The first electron miniband of an InAs/InP superlattice with three layers in 11.5 nm

At zero in-plane momentum, an electron's envelope u(z) has H = −(d/dz) p (d/dz) + V, with p = (38.1/m) meV nm² for a relative mass m. These model layers repeat without end:

layer | material | d (nm) | V (meV) | m
1 | InP | 1 | 600 | 0.08
2 | InAs | 8 | 0 | 0.023
3 | InAs0.5P0.5 | 2.5 | 300 | 0.05

Enclose miniband 1 for all Bloch vectors, in meV.

All bounds are rounded outwards (lower ones down, upper ones up). Widths, gaps and percentages come from the printed bounds.

A free (Neumann) cut lets u jump, so it can only lower the levels. A hard (Dirichlet) one forces u = 0, and can only raise them. Neither leaves any dependence on the Bloch vector. Cutting all three interfaces leaves boxes with levels V + p(jπ/d)², from j = 0 if free and j = 1 if hard. Here p ≈ 476.25, 1657, 762.0 and pπ²/d² ≈ 4700, 255.5, 1203. Rounded outwards, the free levels start 0, 255 and the hard ones 256, 1022.

Each level is certified by a count. A layer's solution with end values u and w gives ⟨H − E⟩ = a(u² + w²) − 2buw, where q = √(|E − V|/p), a = pq cot qd and b = pq/sin qd (hyperbolic if E < V). Adding these forms gives an exact Schur complement, a cyclic matrix in which neighbouring interfaces couple by −b (the last by +b if u is antiperiodic). So the levels below E number Σ ⌊qd/π⌋, over layers with E > V, plus that matrix's negative pivots (Wittrick–Williams).

By Floquet theory the bottom of miniband 1 is the first periodic level. At E = 72, with p and q unrounded in the later columns:

layer | E − V | q | qd | a | b
1 | −528 | 1.0529 | 1.053 | 640.48 | 398.44
2 | 72 | 0.2085 | 1.668 | −33.62 | 346.99
3 | −228 | 0.5470 | 1.368 | 474.67 | 227.10

From the interface before layer 1, the diagonal is 1115.15, 606.86, 441.05 and the corner entry −227.10. These rounded entries have pivots 1115, 464, 0.19, of the same signs as the exact ones, so the count is 0 + 0 = 0 and the bottom is above 72.

The top of miniband 1 is the first antiperiodic level. At E = 91.5:

layer | E − V | q | qd | a | b
1 | −508.5 | 1.0333 | 1.033 | 634.79 | 400.99
2 | 91.5 | 0.2350 | 1.880 | −124.45 | 408.73
3 | −208.5 | 0.5231 | 1.308 | 461.50 | 232.60

From the interface before layer 1, the diagonal is 1096.29, 510.34, 337.05 and the corner entry 232.60. These rounded entries have pivots 1096, 364, −0.34, of the same signs as the exact ones, so the count is 0 + 1 = 1 and the top is below 91.5.

Bisecting on the same count gives the levels for each choice of cut:

cut at | bottom ≥ | top ≤ | excess over the last row's width | time
every interface | 0 | 256 | 1215% | –
middle of layer 1 only | 62.7 | 102.0 | 102% | 51 ms on average
middle of layer 2 only | 71 | 305 | 1102% | –
middle of layer 3 only | 66.4 | 98.1 | 63% | –
no cut | 72.01 | 91.48 | – | 33 ms

The free cut in layer 1 loses about 9.3 at the bottom. Adding γu² just after it and subtracting γu² just before it changes nothing in the uncut crystal, but makes the bound 69.47 at γ = 140, 72.01 at γ = 280 and −84.27 at γ = 560 meV nm. These γ are chosen from the uncut crystal's edge state, as about half, once and twice its p(du/dz)/u ≈ 278 there.

With no cut, the bottom is also at most 72.02 and the top at least 91.47, so the width lies in [19.45, 19.47]. Miniband 2 starts in [309.89, 309.90], so the gap above lies in [218.41, 218.43].